Bottom of the lowest band, from local energies, in a face-centred cubic lattice with space group Fm3̄

A particle in the infinite continuum has H = −∇² + V, where

V = −1.5 C₁ − 0.2 C₂
C₁ = cos x cos y cos z
C₂ = cos(4x + 2y) + cos(4x − 2y) + cyclic

Lengths are in units of a/2π and energies of (2πħ/a)²/2m, for a cube of side a. Reciprocal vectors G = (h, j, l) have integer entries that are all even or all odd, and |G|² = h² + j² + l². Bound the least energy E₀, which is measured from V's mean. “+ cyclic” adds the two images, under x → y → z → x, of all the terms before it in its sum.

Bounds are rounded outwards (lower ones down, upper ones up). Percentages come from the printed numbers.

Term by term, V ≥ v = −(1.5×1 + 0.2×6) = −2.7. To improve on E₀ ≥ −2.7, write H = (∇ + ∇S)†·(∇ + ∇S) + ε, with S real and periodic. Here ε = V + ∇²S − |∇S|² is the local energy of exp(−S). The first term is nonnegative and annihilates exp(−S), so min ε ≤ E₀ ≤ max ε (Barta).

Build S from C₁ and C₂. Each symmetrized wave C below has −∇²C = tC, so its coefficient in ∇Cᵢ·∇Cⱼ is that in CᵢCⱼ times (tᵢ + tⱼ − t)/2.

wave | t | size at most
C₁ | 3 | 1
C₂ | 20 | 6
C₃ = cos 2x + cos 2y + cos 2z | 4 | 3
C₄ = cos(2x + 2y) + cos(2x − 2y) + cyclic | 8 | 6
C₅ = cos 3x cos y cos z + cyclic | 11 | 3
C₆ = cos 2x cos 2y cos 2z | 12 | 1
C₇ = cos 4x + cos 4y + cos 4z | 16 | 3
C₈ = cos 3x cos 3y cos z + cyclic | 19 | 3
C₉ = cos 4x cos 2y cos 2z + cyclic | 24 | 3
C₁₀ = cos 5x cos y cos z + cyclic | 27 | 3
C₁₁ = cos 5x cos 3y cos z + cyclic | 35 | 3
C₁₂ = cos 6x cos 2y cos 4z + cyclic | 56 | 3
C₁₃ = cos 8x + cos 8y + cos 8z | 64 | 3
C₁₄ = cos(8x + 4y) + cos(8x − 4y) + cyclic | 80 | 6

C₁² = 1/8 + (1/8) C₃ + (1/16) C₄ + (1/8) C₆, so |∇C₁|² = 3/8 + (1/8) C₃ − (1/16) C₄ − (3/8) C₆
C₁C₂ = (1/2) C₅ + (1/2) C₈ + (1/2) C₁₀ + (1/2) C₁₁, so ∇C₁·∇C₂ = 3 C₅ + C₈ − C₁₀ − 3 C₁₁
C₂² = 3 + C₇ + 4 C₉ + 4 C₁₂ + C₁₃ + (1/2) C₁₄, so |∇C₂|² = 60 + 12 C₇ + 32 C₉ − 32 C₁₂ − 12 C₁₃ − 10 C₁₄

For S = s₁C₁ + s₂C₂, ε has mean −0.375 s₁² − 60 s₂², and its terms include C₁ times −1.5 − 3 s₁ and C₂ times −0.2 − 20 s₂.

The coefficients −0.5 and −0.01 would make ∇²S cancel V. Taking just that, S = −0.5 C₁ − 0.01 C₂ gives
ε = −0.09975 − 0.03125 C₃ + 0.015625 C₄ − 0.03 C₅ + 0.09375 C₆ − 0.0012 C₇ − 0.01 C₈ − 0.0032 C₉ + 0.01 C₁₀ + 0.03 C₁₁ + 0.0032 C₁₂ + 0.0012 C₁₃ + 0.001 C₁₄.
The waves add up to at most 0.5537 in size, so E₀ ≥ −0.654.

Tuned for the true minimum, S = −0.46 C₁ − 0.01 C₂ gives
ε = −0.08535 − 0.12 C₁ − 0.02645 C₃ + 0.013225 C₄ − 0.0276 C₅ + 0.07935 C₆ − 0.0012 C₇ − 0.0092 C₈ − 0.0032 C₉ + 0.0092 C₁₀ + 0.0276 C₁₁ + 0.0032 C₁₂ + 0.0012 C₁₃ + 0.001 C₁₄.
At (0, 0, π/2), ε ≈ −0.212, and subdivision proves −0.234 ≤ ε ≤ 0.13 everywhere.

Since min ε is concave in S, it can be maximized numerically, and then proved by subdivision. The listed waves join S in order of their terms' sizes in the last ε above. The shortfall is measured from the upper end of −0.10124 ≤ E₀ ≤ −0.10123, which Ritz's method and a Schur complement give in 591 fully symmetric functions (the ground state is positive, so it has that symmetry).

waves in S | rounded coefficients of C₁, C₂ | E₀ ≥ | relative shortfall | time
C₁ and C₂ | −0.47, −0.010 | −0.225 | 122% | 1.4 s
+ C₅, C₁₁ | −0.46, −0.010 | −0.201 | 99% | 0.7 s
+ C₃, C₄, C₆ | −0.49, −0.010 | −0.123 | 22% | 0.7 s
+ C₇, C₈, C₉, C₁₀, C₁₂, C₁₃, C₁₄ | −0.50, −0.010 | −0.1067 | 5.4% | 1.0 s

Add one wave to C₁ and C₂ and optimize again, for six of the twelve others. C₃ with a rounded coefficient of −0.012 gives E₀ ≥ −0.167 (removing 47% of the shortfall), C₅ with −0.0046 gives −0.219 (4.8%), C₆ with 0.012 gives −0.198 (22%) and C₁₁ with 0.0012 gives −0.204 (17%). C₄ and C₈ each remove little or nothing.

Second-order perturbation theory gives −1.5²×(1/8)/3 − 0.2²×3/20 ≈ −0.09975, which is provably too high, by about 1.5% of |E₀|.